Ground state of a quantum tree with four Dirichlet ends

The wires are DF, FH, IK, GO of length 1; AB, AC, DG, GJ, FO of length 2; AD, DE, HI, HO, IO of length 4. On each, the Hamiltonian is −d²/dx². At an end marked O, ψ = 0. At the vertices A to K, ψ is continuous and its outgoing slopes add up to zero. Bound the lowest level λ₁.

Bounds are rounded outwards (lower ones down, upper ones up), and the tabulated energies are rounded up. Gaps come from the printed bounds.

The total length is 34, and cutting AB, AC, AD, DE, GJ or IK would isolate a part from O, so rearrangement onto an interval with one free end gives λ₁ ≥ π²/4624 ≥ 0.00213.

The torsion function w solves −w″ = 1. Its vertex values, named after the vertices, obey Σ(own − neighbour's)/ℓ = Σℓ/2, summed over a vertex's wires, of lengths ℓ:

5A − 2B − 2C − D = 16
−A + B = 2
−A + C = 2
−A + 8D − E − 4F − 2G = 22
−D + E = 8
−2D + 5F − 2H = 4
−D + 4G − J = 5
−4F + 6H − I = 18
−H + 6I − 4K = 18
−G + J = 2
−2I + 2K = 1

So (A, B, C, D, E, F, G, H, I, J, K) = (4344, 4524, 4524, 2184, 2904, 1592, 938, 1616, 1708, 1118, 1753)/90.

wire | ℓ | w, with x from the first end | maximum | ∫w | ∫w²
AB | 2 | 724/15 + 2x − x²/2 | 754/15 at B | 496/5 | 4921.0
AC | 2 | 724/15 + 2x − x²/2 | 754/15 at C | 496/5 | 4921.0
AD | 4 | 724/15 − 4x − x²/2 | 724/15 at A | 752/5 | 5848.5
DE | 4 | 364/15 + 4x − x²/2 | 484/15 at E | 592/5 | 3527.4
DF | 1 | 364/15 − 547x/90 − x²/2 | 364/15 at D | 21.06 | 447.2
DG | 2 | 364/15 − 533x/90 − x²/2 | 364/15 at D | 1591/45 | 657.0
FH | 1 | 796/45 + 23x/30 − x²/2 | 17.98 at x = 23/30 | 17.91 | 320.6
GJ | 2 | 469/45 + 2x − x²/2 | 559/45 at J | 1058/45 | 277.1
HI | 4 | 808/45 + 203x/90 − x²/2 | 20.50 at x = 203/90 | 396/5 | 1569.9
IK | 1 | 854/45 + x − x²/2 | 19.48 at K | 869/45 | 372.9
FO | 2 | 796/45 − 353x/45 − x²/2 | 796/45 at F | 826/45 | 220.7
GO | 1 | 469/45 − 893x/90 − x²/2 | 469/45 at G | 5.29 | 37.1
HO | 4 | 808/45 − 112x/45 − x²/2 | 808/45 at H | 1856/45 | 534.2
IO | 4 | 854/45 − 247x/90 − x²/2 | 854/45 at I | 1948/45 | 590.0

For a positive function, the least value of −w″/w is a lower bound (Barta), so λ₁ ≥ 1/max w ≥ 0.01989. As a trial state, w gives λ₁ ≤ ∫w/∫w² ≈ 771.73/24245, at most 0.03184.

Grounding one more vertex (ψ = 0 there) gives a lowest level of at most λ₂. The new torsion function peaks at 20.43 for A, 23.32 for B, 23.32 for C, 26 for D, 42.35 for E, 37 for F, 44.70 for G, 298/7 for H, 625/13 for I, 48.35 for J and 48.70 for K. With A grounded it has B = 2, C = 2, D = 1976/159, E = 3248/159, F = 5252/477, G = 3089/477, H = 6248/477, I = 7894/477, J = 4043/477, K = 16265/954 and peaks at E, so Barta gives λ₂ ≥ 0.0489.

With more digits, the energy of w is 771.728/24244.5 ≈ 0.031831, and its variance is 34/24244.5 − 0.031831² ≈ 0.00038917. Temple's bound is 0.031831 − 0.00038917/(0.0489 − 0.031831), so λ₁ ≥ 0.00903, no better than Barta's 0.01989. Each further step solves −v″ = w and replaces w by v. The table gives its energy and variance, and Temple's bound both with λ₂ ≥ 0.0489 and with λ₂ ≥ 0.0807, which an exact count of levels proves.

step | upper | variance | lower, with 0.0489 | with 0.0807 | smaller gap/upper | time so far
1 | 0.031831 | 0.00038917 | 0.00903 | 0.02386 | 25% | <1 ms
2 | 0.02826 | 2.49×10⁻⁵ | 0.02705 | 0.02778 | 1.7% | 2 ms
3 | 0.02785352 | 2.884×10⁻⁶ | 0.027716 | 0.027798 | 0.20% | 4 ms
4 | 0.0278057 | 3.4×10⁻⁷ | 0.0277895 | 0.0277992 | 0.023% | 7 ms